The one-dimensional soft-Coulomb model of [H–He–He–H]²⁺

Four electrons on a continuous line repel by w(r) = 1/√(r² + 1), in atomic units. Fixed nuclei of charges 1, 2, 2 and 1 at x = −4, −2, 1 and 4 attract each with v(x) = −1/√((x + 4)² + 1) − 2/√((x + 2)² + 1) − 2/√((x − 1)² + 1) − 1/√((x − 4)² + 1). E is the lowest singlet, and E′ the lowest triplet. Nuclear repulsion is not included.

Bounds, including those on v and orbital energies, are rounded outwards (lower ones down, upper ones up). Gaps come from the printed numbers.

Cutting the line at ±11 with Neumann conditions can only lower E, and v ≥ −0.595 outside. With one, two, three or four electrons out there, their repulsion dropped and the rest bounded as below, the energy is at least −6.946 − 0.595 = −7.541, −5.208 − 2 × 0.595 = −6.398, −2.863 − 3 × 0.595 = −4.648 or −4 × 0.595 = −2.380. So a lower bound for |x| < 11 holds on the whole line, up to −7.541.

At the nuclei, v(−4) = −1 − 2/√5 − 2/√26 − 1/√65 = −2.411, v(−2) = −1/√5 − 2 − 2/√10 − 1/√37 = −3.244, v(1) = −1/√26 − 2/√10 − 2 − 1/√10 = −3.145 and v(4) = −1/√65 − 2/√37 − 2/√10 − 1 = −2.085. Inside the cuts, orbitals 1 to 5 have energies of at least −2.863, −2.618, −2.129, −1.856, −1.563. Dropping w gives E ≥ −2 × 2.863 − 2 × 2.618 = −10.962.

A preliminary trial state gives E ≤ −8.25. Bazley's inequality w ≥ P[P(w + c)⁻¹P]⁻¹P − c holds for any projection P and shift c > 0. If P keeps the orbital products with energy under the cutoff −8.25 + 6c, all others stay at or above −8.25, and a finite matrix gives the bound. Projected singly, the pairs in the orbitals (1,1,2,2), even or odd under exchange, would trade means for harmonic means:
pair | number | ⟨w⟩ | 1/⟨1/(w + 0.1)⟩ − 0.1
(1,1) even | 1 | 0.625 | 0.535
(1,2) odd | 3 | 0.522 − 0.159 ≈ 0.363 | 0.329
(1,2) even | 1 | 0.522 + 0.159 ≈ 0.681 | 0.592
(2,2) even | 1 | 0.554 | 0.428
First order is about −10.962 + 0.625 + 3 × 0.363 + 0.681 + 0.554 ≈ −8.013. The cutoff −7.65 keeps 164 singlets and gives −8.261. The best trial state's main configurations in the first eight orbitals have these uncertified weights.
orbitals | energy | in that matrix's lowest state | in the best trial state
(1,1,2,2) | −2 × 2.863 − 2 × 2.618 = −10.962 | 0.6833 | 0.6780
(1,1,2,4) | −2 × 2.863 − 2.618 − 1.856 = −10.200 | 0.1618 | 0.1648
(1,2,2,3) | −2.863 − 2 × 2.618 − 2.129 = −10.228 | 0.1125 | 0.1118
(1,2,2,5) | −2.863 − 2 × 2.618 − 1.563 = −9.662 | 0.0071 | 0.0074
(1,1,2,3) | −2 × 2.863 − 2.618 − 2.129 = −10.473 | 0.0073 | 0.0073
(1,2,3,4) | −2.863 − 2.618 − 2.129 − 1.856 = −9.466 | 0.0069 | 0.0071
(1,1,3,3) | −2 × 2.863 − 2 × 2.129 = −9.984 | 0.0061 | 0.0064
all others | – | 0.0150 | 0.0172

Rayleigh–Ritz with walls at ±11 gives upper bounds, and gaps are relative to w's effect, 2.71.
c | cutoff | Neumann states | lower | upper | gap | time
0.1 | −7.65 | 164 | −8.2609 | −8.2515 | 0.35% | 80 ms
0.3 | −6.45 | 523 | −8.2557 | −8.2526 | 0.11% | 0.20 s
0.5 | −5.25 | 1323 | −8.2542 | −8.2529 | 0.048% | 1.1 s
So −8.2542 ≤ E ≤ −8.2529. Removing electrons in turn (the least spin is lowest, by Lieb–Mattis) leaves [H–He–He–H]³⁺ in [−6.94468, −6.94391], costing 1.30822 to 1.31029, then [H–He–He–H]⁴⁺ in [−5.20771, −5.20770], costing 1.73620 to 1.73698, then [H–He–He–H]⁵⁺ in [−2.86295, −2.86294], costing 2.34475 to 2.34477.

The same method encloses the other state.
state | bound without w (inside the cuts) | main orbitals and weight | lower | upper | minus E
lowest triplet | −10.473 | (1,1,2,3), 41% | −8.0294 | −8.0266 | [0.2235, 0.2276]

Moving the four nuclei gives:
spacings | nuclear repulsion | that plus E | E′ − E
1, 2, 2 | 5.4111 | [−4.3555, −4.3536] | [0.3310, 0.3373]
1.5, 2.5, 2.5 | 4.3671 | [−4.5714, −4.5680] | [0.2654, 0.2723]
2, 3, 3 | 3.63686 | [−4.6174, −4.6160] | [0.2235, 0.2276]
2.5, 3.5, 3.5 | 3.1074 | [−4.6014, −4.5964] | [0.1902, 0.1993]
3.5, 4.5, 4.5 | 2.3997 | [−4.5273, −4.5218] | [0.1442, 0.1552]
So along this path the total has a local minimum between (1.5, 2.5, 2.5) and (2.5, 3.5, 3.5).